Ground-state conditions that use the Hamiltonian: 10 electrons in 7 orbitals of Cu(SH)F⁻

Cu(SH)F⁻, bent to 120°. Bond lengths in Å: S–H 1.34. We keep 10 electrons in 7 atom-centred combinations of RHF/def2-SVP orbitals, and freeze the other 46. They are 1 = s(S), 2 = sp(S→H), 3 = s(H), 4 = d(Cu), 5 = p(S), 6 = p′(S), 7 = s(Cu).

H = Σ h_pq E_pq + ½ Σ (pq|rs)(E_pq E_rs − δ_qr E_ps), where E_pq = a_p†a_q + b_p†b_q, and a and b annihilate up and down electrons. Our bounds are for this finite model, defined by these rounded integrals, with h_pq = h_qp, (pq|rs) = (qp|rs) = (rs|pq) and all others zero. Repulsion integrals under 4 were replaced by their mean field. All energies are in millihartree.
h11 = −3848, h22 = −3652, h33 = −2928, h44 = −3094, h55 = −3442, h66 = −3360, h77 = −2092, h12 = −260, h13 = −128, h14 = 8, h15 = −104, h16 = 4, h17 = −219, h23 = −353, h24 = −3, h25 = −17, h26 = 1, h27 = −43, h34 = 10, h35 = 7, h36 = 2, h37 = −30, h45 = −31, h46 = −7, h47 = −256, h56 = 2, h57 = −153, h67 = −4
(11|11) = 548, (11|22) = 457, (11|33) = 285, (11|44) = 257, (11|55) = 454, (11|66) = 452, (11|77) = 222, (22|22) = 588, (22|33) = 426, (22|44) = 228, (22|55) = 452, (22|66) = 449, (22|77) = 204, (33|33) = 781, (33|44) = 187, (33|55) = 316, (33|66) = 316, (33|77) = 175, (44|44) = 946, (44|55) = 248, (44|66) = 228, (44|77) = 400, (55|55) = 465, (55|66) = 409, (55|77) = 212, (66|66) = 457, (66|77) = 205, (77|77) = 297
(12|12) = 59, (13|13) = 8, (15|15) = 87, (16|16) = 87, (17|17) = 5, (23|23) = 16, (25|25) = 42, (26|26) = 41, (35|35) = 4, (36|36) = 4, (47|47) = 40, (56|56) = 26, (57|57) = 10, (67|67) = 4
(11|12) = −28, (11|13) = 24, (11|15) = 15, (11|17) = 18, (11|23) = −18, (11|25) = 8, (11|45) = 6, (11|47) = 15, (11|57) = 6, (22|12) = 61, (22|17) = 16, (22|23) = 22, (22|25) = −9, (22|27) = 7, (22|45) = 4, (22|47) = 11, (33|12) = 56, (33|13) = −39, (33|17) = 10, (33|23) = 28, (33|25) = −7, (33|27) = 11, (33|35) = 10, (33|37) = −10, (33|47) = 5, (33|57) = 5, (44|13) = 5, (44|14) = −16, (44|15) = 55, (44|17) = −7, (44|25) = 15, (44|37) = −4, (44|45) = −14, (44|46) = −12, (44|47) = 147, (44|57) = 24, (44|67) = −4, (55|12) = 24, (55|13) = 6, (55|15) = −11, (55|17) = 21, (55|25) = −8, (55|27) = 7, (55|45) = 6, (55|47) = 16, (66|12) = 24, (66|13) = 6, (66|17) = 17, (66|27) = 5, (66|45) = 4, (66|47) = 10, (66|57) = 4, (77|13) = 4, (77|15) = 35, (77|17) = −4, (77|25) = 11, (77|47) = 28, (77|57) = 15
(12|13) = −16, (12|15) = 8, (12|23) = 16, (12|27) = 5, (14|47) = −4, (15|25) = 28, (15|47) = 8, (15|57) = 18, (16|26) = 28, (16|56) = −6, (16|67) = 10, (25|57) = 8, (26|67) = 4, (47|57) = 4

We want to raise a lower bound on the energy E of the lowest singlet by using that it is an eigenstate, and not just any state. The variational 2-RDM (two-electron reduced density matrix) lower bound, or bootstrap, is a semidefinite program. Its unknowns are the one- and two-body moments (expectation values), and it minimizes ⟨H⟩ under conditions that the true state meets. The moments that it finds, the minimizer, need not be those of any state. They can be taken real, and averaged over spin rotations. They obey the sum rules ⟨N⟩ = 10, ⟨E_pq N⟩ = 10⟨E_pq⟩ and ⟨S²⟩ = 0, with ⟨b_p†a_q S₊⟩ = 0 since S₊ = Σ a_p†b_p annihilates a singlet. The usual conditions are ⟨O†O⟩ ≥ 0 for every O that removes two electrons (the P condition), adds two (Q) or moves one (G), and each splits into a singlet and a triplet block by the spin of O. We first tried the removal, attachment and spin-flip conditions below on top of P, Q and G, with thresholds just under the exact ones, but together they closed under 1% of the gap. So, to give them more to do, we start with Q alone. At each step we try further conditions, going on to larger ones, up to a limit, if none gains much. We shortlist them by their results, and from that list keep the cheapest that gains at least nine tenths as much as the best.

For orbital 1, say, α1 = a1†a1, β1 = b1†b1, α1′ = 1 − α1, n1 = E11, m1 = 2 − n1, q1 = n1 − 1, S1 is its spin, and s1 and d1 project on single and double occupation. A configuration lists the number of electrons in each orbital. The upper bound comes from a trial state, here the lowest singlet eigenvector, at −18900.187. Its main configurations, with their weights rounded down, are 2112220 44.4%, 2022220 15.1%, 2202220 14.9%, 2112121 8.3%, 1112221 5.5%, 2202121 3.3%. Numbers are computed in floating point unless they are called proved. Proved bounds are rounded outwards. Unproved energies and gains can be off by 1 in their last digit, as we round them so that they add up. Working uses the printed numbers, an expectation value given without working uses the unrounded moments, and a 0 may be a small number rounded.

If O takes the state into sectors whose energies are all at least E + Δ, then ⟨O†[H, O]⟩ ≥ Δ⟨O†O⟩. With O a combination of single annihilators (removal) or creators (attachment), this is a matrix condition on the two-body moments, as in the extended Koopmans theorem. For spin flips, O is a combination of the a_p†b_q, and we add the same inequality for O†, which cancels the three-body terms.

We need proved thresholds Δ. The trial state proves E ≤ −18900.187, and P, Q and G prove these bounds on the neighbouring sectors, all rounded outwards.
Removing an electron gives a doublet, at least −18794.489. So removal energies are at least −18794.489 − (−18900.187) ≥ 105.
Adding an electron gives a doublet, at least −18530.579. So attachment energies are at least −18530.579 − (−18900.187) ≥ 369.
Flipping a spin gives a triplet, at least −18719.291. So spin-flip energies are at least −18719.291 − (−18900.187) ≥ 180.

Step 1. Q alone gives −19311.113, which leaves a gap of 410.926. We show a few of the moments, rounded, in units of 10⁻³. We mostly pick ones that differ a lot from the trial state's, or that a test below depends on.
moment | meaning | trial state | minimizer
d7 | s(Cu) doubly occupied | 12 | −846
m5 | holes in p(S) | 153 | 57
q2 | excess electrons in sp(S→H) | 17 | 234
q2q3 | excess electrons in sp(S→H) times excess electrons in s(H) | −401 | −988
S2·S7 | spin correlation of sp(S→H) and s(Cu) | −4 | −543
S3·S7 | spin correlation of s(H) and s(Cu) | 4 | −834
E31 | an electron from s(S) to s(H) | −8 | 97
Against the trial state, the minimizer changes the terms of H that move no electrons by −488.88. Among the others, it saves most on moving an electron from s(S) to s(H) (−25.46).

The largest Δ at which each condition holds in the trial state is 127 for removal, 371 for attachment and 215 for spin flips, and in the minimizer 88, 465 and −2. That leaves out the eigenvectors of the right-hand side's matrix with eigenvalues under 0.0001.

At each step we search separately for broken removal, attachment and spin-flip inequalities, and reserve up to two numbered tests for them in this step, and up to one in each later step, even if other kinds of test promise more. To find the other numbered tests, we scan thousands of simple inequalities at the minimizer, and pick a few that it breaks, favouring short ones with a large estimated gain.

(1) This tests the energy of flipping a spin in sp(S→H), s(H) and s(Cu), with O = −a2†b2 − a3†b3 + a7†b7. We write out the commutator's largest terms, with the moments as plain numbers, and add the others last.
⟨[O†, [H, O]]⟩ = ⟨(371/3) E71 + 80 E75 + 192 E21 − (95/3) E21E72 + 70 E31 − 28 E74n7 − 61 E21n2 + …⟩ = (371/3)(0.3792) + 80(0.3105) + 192(−0.0807) − (95/3)(−0.3809) + 70(0.0972) − 28(−0.1825) − 61(−0.0766) + 11.31 ≈ 96.2
⟨O†O + OO†⟩ = ⟨n7 + s2 + s3 − 2 d7 + (8/3) S2·S3 − (8/3) S2·S7 − (8/3) S3·S7⟩ = 7.504
With Δ = 180, ⟨[O†, [H, O]]⟩ − Δ⟨O†O + OO†⟩ = 96.2 − 180(7.504) = −1254.52, which is impossible. The trial state gives 59.87.

(2) This tests the energy of removing an electron from p′(S), with O = b6.
⟨O†[H, O]⟩ = ⟨−428.5 q2 + 95.5 − 314 q3 + 408.5 m1 − 203 n7 + 396 m5 − 24 E71 + …⟩ = −428.5(0.234) + 95.5 − 314(−0.2226) + 408.5(0.0876) − 203(0.1528) + 396(0.0565) − 24(0.3792) + 6.74 ≈ 89.91
⟨O†O⟩ = ⟨1 − ½ m6⟩ = 0.9991
With Δ = 105, ⟨O†[H, O]⟩ − Δ⟨O†O⟩ = 89.91 − 105(0.9991) ≈ −15, which is impossible. The trial state gives 27.9. Mixing in 15/42.9 ≈ 35% of the trial state would repair it, so alone it can close at most that much of the gap.

(3) X = q2 + q3, the electrons in sp(S→H) and s(H) less 2, takes integer values, so X² ≥ X.
⟨X⟩ = ⟨q2 + q3⟩ = 234 + (−223) = 11
⟨X²⟩ = ⟨2 − s2 − s3 + 2 q2q3⟩ = 2000 − 766 − 1223 + 2(−988) = −1965
⟨½X(X − 1)⟩ = ½(−1965) − ½(11) = −988, which is impossible. The trial state gives 1.5.

Erdahl's T1 condition is ⟨O†O + OO†⟩ ≥ 0 for any sum O of products of three annihilators. The three-body terms cancel. Three sets in braces give the orbitals for each of O's three factors. We can ask that a few orbitals have a positive reduced density matrix, with only the electron numbers and spins that the other orbitals can complete. Its higher moments are new unknowns, shared with any other condition on those orbitals.
A condition's cost is its number of Lagrange multipliers: one for an equation or inequality, and r(r + 1)/2 for each spin block with r rows, which makes 3724 for P, Q and G. Its least eigenvalue is that of its matrix at the current minimizer, in the moments' units, with a row for each distinct product of operators. Its gain is the rise in the bound when we add it and solve again. A density matrix has a row for each allowed state. Higher moments are chosen to make the least eigenvalue as large as possible, even where kept conditions share them.
To search for good orbitals for a type of condition, we estimate the gains of many choices, solve with up to three of the most promising, and list the best. Other candidates may just take the orbitals of a numbered test. In all we solve with 13 conditions, and list 12.
condition | cost | least eigenvalue | gain
(2) alone | 1 | – | 3.647
(3) alone | 1 | – | 312.139
(1) alone | 1 | – | 335.036
T1 on {3}{2,3}{2,5} | 16 | −990 | 374.407
removal energies ≥ 105 | 28 | – | 4.673
attachment energies ≥ 369 | 28 | – | 0.000
triplet P | 231 | 0 | 0.000
density matrices of {1,4,7}, {2,3,6} and {2,3,7} | 273 | −136 | 400.686
singlet P | 406 | −997 | 400.425
spin-flip energies ≥ 180 | 1225 | – | 376.331
triplet G | 1225 | −999 | 401.002
singlet G | 1225 | −1997 | 408.026
We keep T1 on {3}{2,3}{2,5}, and the gap falls to 36.519.

Step 2.
moment | meaning | trial state | minimizer
s3 | s(H) singly occupied | 595 | 716
S3·S7 | spin correlation of s(H) and s(Cu) | 4 | −68
E31 | an electron from s(S) to s(H) | −8 | 53
E72² | a pair from sp(S→H) to s(Cu) | −1 | −585
E73² | a pair from s(H) to s(Cu) | −2 | −614

(4) This tests the energy of flipping a spin in sp(S→H), s(H) and s(Cu), with O = −a2†b7 + a3†b7 + a7†b3.
⟨[O†, [H, O]]⟩ = ⟨−531.5 + 700 E73² + 592 s3 − 304 E72E73 + 217.5 E32 + 346.5 E32n3 + 181 s2 + …⟩ = −531.5 + 700(−0.6143) + 592(0.7159) − 304(0.8792) + 217.5(0.9454) + 346.5(0.4765) + 181(0.6629) + 302.23 ≈ −12.03
⟨O†O + OO†⟩ = ⟨3/2 + ½ q2 + q3 − ½ q2n7 − q3n7 + ⅔ S2·S7 + (4/3) S3·S7 − E32 + (4/3) E32n7 + ⅔ E72E37 + 2 E72E73 − 2 E73²⟩ = 3.6023
With Δ = 180, ⟨[O†, [H, O]]⟩ − Δ⟨O†O + OO†⟩ = −12.03 − 180(3.6023) ≈ −660.44, which is impossible. The trial state gives 367.49. So alone it can close at most 660.44/1027.93 ≈ 64% of the gap.

(5) An orbital that is empty or doubly occupied acts as a spin ½ (Anderson's pseudospin), which adding a pair flips. W = ¼[(n2 − 1)(n7 − 1) − (E27² + E72²)] is a product of the pseudospins of sp(S→H) and s(Cu). It is ¼ or −¾ if neither is singly occupied, and otherwise 0. So W ≤ ¼(1 − s2).
⟨¼(1 − s2) − W⟩ = ⟨¼ + ¼ q2 − ¼ s2 − ¼ q2n7 + ½ E72²⟩ = 250 + ¼(41) − ¼(663) − ¼(117) + ½(−585) ≈ −227, which is impossible. The trial state gives 100. So alone it can close at most 227/327 ≈ 69% of the gap.

The stability condition is ⟨[O†, [H, O]]⟩ ≥ 0 for every combination O of the E_pq, which keeps N and S and so can't lower the energy.
We solve with 13 conditions, and list 12.
condition | cost | least eigenvalue | gain
(5) alone | 1 | – | 2.203
(4) alone | 1 | – | 1.535
removal energies ≥ 105 | 28 | – | 0.004
attachment energies ≥ 369 | 28 | – | 0.516
T1 on {6}{1,2,3,7}{1,2,3,6,7} | 231 | −845 | 20.291
triplet P | 231 | 0.54 | 0.000
density matrices of {1,2,7}, {1,3,7} and {2,3,7} | 273 | −117 | 28.235
singlet P | 406 | −940 | 26.294
triplet G | 1225 | −943 | 27.080
spin-flip energies ≥ 180 | 1225 | – | 10.741
stability condition | 1225 | – | 2.064
singlet G | 1225 | −960 | 34.010
The last addition has raised the gain of attachment energies ≥ 369 from 0.000 to 0.516. We keep singlet G, and the gap falls to 2.509.

Step 3. The unit is now 10⁻⁴.
moment | meaning | trial state | minimizer
S2·S3 | spin correlation of sp(S→H) and s(H) | −4452 | −4469
S2·S5 | spin correlation of sp(S→H) and p(S) | 22 | 56
S5·S7 | spin correlation of p(S) and s(Cu) | −1059 | −1157
E75 | an electron from p(S) to s(Cu) | 5085 | 5140
E32² | a pair from sp(S→H) to s(H) | 4012 | 3928

(6) This tests the energy of flipping a spin in sp(S→H) and s(H), with O = 20 a2†b3 + 20 a3†b2 − a3†b3.
⟨[O†, [H, O]]⟩ = ⟨−103460 + 142560 s3 + 206920 E32² + (414928/3) S2·S3 + 103460 q2q3 + 64360 s2 + 11311 E32 + …⟩ = −103460 + 142560(0.5978) + 206920(0.3928) + (414928/3)(−0.4469) + 103460(−0.398) + 64360(0.5949) + 11311(0.9777) + (−8408.09) ≈ 991.46
⟨O†O + OO†⟩ = ⟨400 + s3 − 400 q2q3 + (1600/3) S2·S3 − 40 E32 + 80 E32n3 − 800 E32²⟩ = 6.695
With Δ = 180, ⟨[O†, [H, O]]⟩ − Δ⟨O†O + OO†⟩ = 991.46 − 180(6.695) = −213.64, which is impossible. The trial state gives 1699.27. So alone it can close at most 213.64/1912.91 ≈ 11% of the gap.

(7) The spin of s(H) can couple to sp(S→H) only while that holds one electron, and S2·S3 is −¾ in a singlet and ¼ in a triplet. So S2·S3 ≥ −¾ s2.
⟨¾ s2 + S2·S3⟩ = ¾(5949) + (−4469) = −7.25, which is impossible. The trial state gives 7.2. So alone it can close at most 7.25/14.45 ≈ 50% of the gap.

We solve with 12 conditions, and list 11.
condition | cost | least eigenvalue | gain
(7) alone | 1 | – | 0.030
(6) alone | 1 | – | 0.010
attachment energies ≥ 369 | 28 | – | 0.000
removal energies ≥ 105 | 28 | – | 0.000
(7) for every choice of orbitals | 42 | – | 0.030
triplet P | 231 | 13 | 0.000
T1 on {2,3}{2,3}{1,3,4,5,6,7} | 268 | −46 | 0.881
density matrices of {1,2,7}, {1,3,7} and {2,3,7} | 273 | −8.8 | 1.201
singlet P | 406 | −90 | 1.314
spin-flip energies ≥ 180 | 1225 | – | 0.499
triplet G | 1225 | −45 | 1.561
We keep triplet G, and the gap falls to 0.948.

Step 4.
moment | meaning | trial state | minimizer
S2·S5 | spin correlation of sp(S→H) and p(S) | 22 | 40
S2·S7 | spin correlation of sp(S→H) and s(Cu) | −39 | −68
E25² | a pair from p(S) to sp(S→H) | −125 | −197
E32n3 | an electron from sp(S→H) to s(H), times electrons in s(H) | 4791 | 4801
E25E35 | electrons from p(S) to sp(S→H) and from p(S) to s(H) | 153 | 257
Against the trial state, the minimizer changes the terms of H that move no electrons by −0.02. Among the others, it saves most on moving a pair from p(S) to sp(S→H) (−0.30), then an electron from p(S) to s(Cu) (−0.22), then a pair from p′(S) to sp(S→H) (−0.18).

(8) This tests the amplitude for moving two electrons from s(S) to sp(S→H) and s(H) with the T1 operators u = a2a3b3, v = a2b2a3, w = a1b1a3 and x = a3a5b5, writing (u,v) for ⟨u†v + vu†⟩.
(u,u) = ⟨α2α3β3 + α2′α3′β3′⟩ = ⟨1 − α2 − α3 − β3 + α2α3 + α2β3 + α3β3⟩ = 11
(v,v) = ⟨α2β2α3 + α2′β2′α3′⟩ = ⟨1 − α2 − β2 − α3 + α2β2 + α2α3 + β2α3⟩ = 18
(w,w) = ⟨α1β1α3 + α1′β1′α3′⟩ = ⟨α3 + α1′β1′ − α1′α3 − β1′α3⟩ = 4453
(x,x) = ⟨α3α5β5 + α3′α5′β5′⟩ = ⟨α3 − α3α5′ − α3β5′ + α5′β5′⟩ = 4246
(u,v) = ⟨b3†b2 − b3†b2α2 − b3†b2α3⟩ = −4
(u,w) = ⟨−a2†b3†b1a1⟩ = −161
(u,x) = ⟨−a2†b3†b5a5⟩ = −129
(v,w) = ⟨a2†b2†b1a1⟩ = −126
(v,x) = ⟨a2†b2†b5a5⟩ = −99
(w,x) = ⟨a5†b5†b1a1⟩ = 23
For O = 20u + 13v + w + x, (O,O) = 400(11) + 169(18) + 4453 + 4246 + 520(−4) + 40(−161) + 40(−129) + 26(−126) + 26(−99) + 2(23) = −3343, which is impossible. The trial state gives 6645.

Braces limit O to some orbitals.
condition | cost | least eigenvalue | gain
attachment energies ≥ 369 | 28 | – | 0.000
removal energies ≥ 105 | 28 | – | 0.000
T1 on {2,3}{2,3}{1,3,7} | 58 | −4.2 | 0.028
T1 on {1,2,3,5} | 220 | −13 | 0.175
triplet P | 231 | 11 | 0.000
singlet P | 406 | −39 | 0.317
spin-flip energies ≥ 180 | 1225 | – | 0.000
The last addition has cut the gain of spin-flip energies ≥ 180 from 0.499 to 0.000. We keep singlet P, and the gap falls to 0.631.

Step 5.
moment | meaning | trial state | minimizer
S2·S5 | spin correlation of sp(S→H) and p(S) | 22 | 42
S2·S7 | spin correlation of sp(S→H) and s(Cu) | −39 | −65
S3·S7 | spin correlation of s(H) and s(Cu) | 35 | 58
E75 | an electron from p(S) to s(Cu) | 5085 | 5096
E25² | a pair from p(S) to sp(S→H) | −125 | −151

T2 is like T1, but for products of a creator followed by two annihilators. Doublet or quartet limits O to that spin.
We solve with 11 conditions, and list 9.
condition | cost | least eigenvalue | gain
removal energies ≥ 105 | 28 | – | 0.000
attachment energies ≥ 369 | 28 | – | 0.000
T1 on {1,4,5,7} | 220 | −1.9 | 0.010
T1 on {1,2,3,5} | 220 | −1.2 | 0.004
triplet P | 231 | 8.8 | 0.000
T1 on {3,7}{2,3,7}{1,2,5,7} | 328 | −0.80 | 0.001
T1 on {2,3,5}{1,2,5,7}{1,3,5,7} | 796 | −3.0 | 0.023
quartet T2 on {1,2,5,7}†{1,3,5,7}{2,3,5,7} | 820 | −4.1 | 0.253
spin-flip energies ≥ 180 | 1225 | – | 0.000
We keep quartet T2 on {1,2,5,7}†{1,3,5,7}{2,3,5,7}, and the gap falls to 0.378.

How much does the threshold matter? The least spin-flip energy, from the sectors' lowest eigenvalues, is 214.0. We impose the spin-flip condition with several thresholds, valid or not.
Δ | bound at the start | with our other additions
130 | −18941.064 | −18900.565
180 | −18934.782 | −18900.563
219 | −18923.914 | over 100 above the trial state
234 | over 100 above the trial state | over 100 above the trial state
314 | over 100 above the trial state | over 100 above the trial state
From Δ = 219 on, a result lies above the trial state's −18900.187. So a threshold that is only guessed can give a false bound.

T2′ extends T2 by letting each of its two squares add its own single annihilators, on any of the same orbitals, to O.
Our five additions cost 3692. Leaving out each addition in turn would lose 0.000, 2.565, 0.087, 0.243 and 0.253. So T1 on {3}{2,3}{2,5} could now be dropped. For comparison, P, Q and G leave 0.631 alone, or 0.002 with all of T2′.

For the conditions that we kept, the Lagrange multipliers write H as a constant plus terms with nonnegative expectation values (a sum-of-squares certificate, too long to print). Rounding them and the trial state, checking in exact arithmetic and rounding the result outwards proves −18900.565 ≤ E ≤ −18900.187.
Evaluating the certificate in the trial state shows where the remaining gap is, rounded so as to add up: 0.077 in Q, 0.133 in singlet G, 0.048 in triplet G, 0.030 in singlet P and 0.090 in quartet T2 on {1,2,5,7}†{1,3,5,7}{2,3,5,7}. The other condition has under 0.001.